Delsarte–Yudin bounds for 96 particles on the sphere S¹⁶ with the long-range repulsion −r

N = 96 classical particles lie on the unit sphere in ℝ¹⁷, and r is the chord between two. The energy E sums −r over all 4560 pairs, and E₀ is its minimum.

Bounds are rounded outwards (lower ones down, upper ones up). Gaps come from the printed bounds, and shares of the gap are rounded so that they add up.

With t = x·y = 1 − r²/2, a pair has f(t) = −(2 − 2t)^(1/2). The zonal polynomials of S¹⁶ are P₁ = t, P₂ = (17t² − 1)/16, P₃ = (19t³ − 3t)/16, P₄ = (133t⁴ − 38t² + 1)/96, … By the addition theorem, each structure factor S_k = 1 + (1/48) Σ_pairs P_k(t) is a sum of squares. For h = Σ c_k P_k,
E = 4608 c₀ − 48 h(1) + Σ_pairs (f − h) + 48 Σ_(k≥1) c_k S_k,
so E₀ ≥ 4608 c₀ − 48 h(1) if h ≤ f and c₁, c₂, … ≥ 0.

Where should h touch f? The uniform moments are ⟨t^j⟩ = 0, 1/17, 0, 3/323, … If S₁ to S_m vanished, a particle's 95 partners would have Σ t^j = 96⟨t^j⟩ − 1 = −1, 79/17, −1, −35/323, … up to j = m. Rule m, the Gauss or Radau quadrature for these sums, puts w partners at each root t of a polynomial. As f's derivatives are nonnegative, its Hermite interpolant there is an h ≤ f. Each has c_k ≥ 0, and proves E₀ ≥ 48 Σ w f. The last column is the rule's own 1 + Σ w P_(m+1)(t), which no real configuration can make negative. All entries are calculated from the unrounded t and w.
m | polynomial | t (w) | f(t) | lower bound | S_(m+1)
1 | 95t + 1 | −0.011 (95) | −1.422 | −6482.7 | −4.9
2 | (t + 1)(799t − 31) | −1 (4.51), 0.039 (90.49) | −2.000, −1.387 | −6455.31 | −4.2
3 | 663t² + 136t − 31 | −0.342 (29.23), 0.137 (65.77) | −1.638, −1.314 | −6446.642 | 0.74
At m = 4 the rule needs w = −1.2 at t = −1. Rule 3 has S₅ = 1.5, S₆ = 1.1, S₇ = 0.84, S₈ = 0.98, S₉ = 1.1, and nothing negative up to k = 16, so by duality those degrees add nothing.

For an explicit h of degree 3, round the nodes to −0.35, −0.35, 0.15, 0.15 (doubled where h is tangent). Calculated unrounded and shown to 6 decimals, f's divided differences are
order 0: −1.643168, −1.643168, −1.30384, −1.30384
order 1: 0.608581, 0.678654, 0.766965
order 2: 0.140148, 0.176621
order 3: 0.072947
h = −1.643168 + 0.608581(t + 0.35) + 0.140148(t + 0.35)² + 0.072947(t + 0.35)²(t − 0.15)
= −1.414337 + 0.70796t + 0.180269t² + 0.072947t³
= −1.403733 + 0.719478 P₁ + 0.169665 P₂ + 0.061429 P₃.
Here f − h = (t + 0.35)²(t − 0.15)² f⁽⁴⁾(ξ)/24 ≥ 0, h(1) = −0.45316 and E₀ ≥ −6446.65.

The best of 133 numerical descents has, numerically, 96 inequivalent sites, with t from −0.54 to 0.313. Its verified energy gives −6446.642 ≤ E₀ ≤ −6446.358. Random positions average −6398.69, so the correlation energy (the amount that the upper bound saves) is 47.67. Relative to the correlation energy, the gap is 76% at degree 1, 19% at 2 and 0.60% at 3.

Of the remaining gap of 0.284, Σ (f − h) supplies 90.8% (all shares are uncertified, and from unrounded values). Here the trial's pairs are assigned to the relaxed optimum's nearest shell in t:
r | partners, relaxed | partners, trial | share of gap
1.314 | 65.8 | 67.04 | 58.2%
1.638 | 29.2 | 27.96 | 32.6%
The S_k supply 9.2%. Forbidding P_k at degree 3 adds the last column to the relative gap. A 0 means zero within the solvers' tolerance.
k | c_k | relaxed S_k | trial S_k | share of gap | loss
1 | 0.719 | 0 | 2.5×10⁻¹⁰ | under 0.1% | 2600%
2 | 0.169 | 0 | 8.4×10⁻⁵ | 0.2% | 76%
3 | 0.0608 | 0 | 0.0087 | 9.0% | 18%

No slack term can exceed the gap, so a ground state has every r ≥ 0.18 (by interval bounds on the last f − h; the trial's least is 1.172) and S₁ ≤ 0.284/(48c₁) ≤ 0.0083, or |Σx| ≤ 0.90.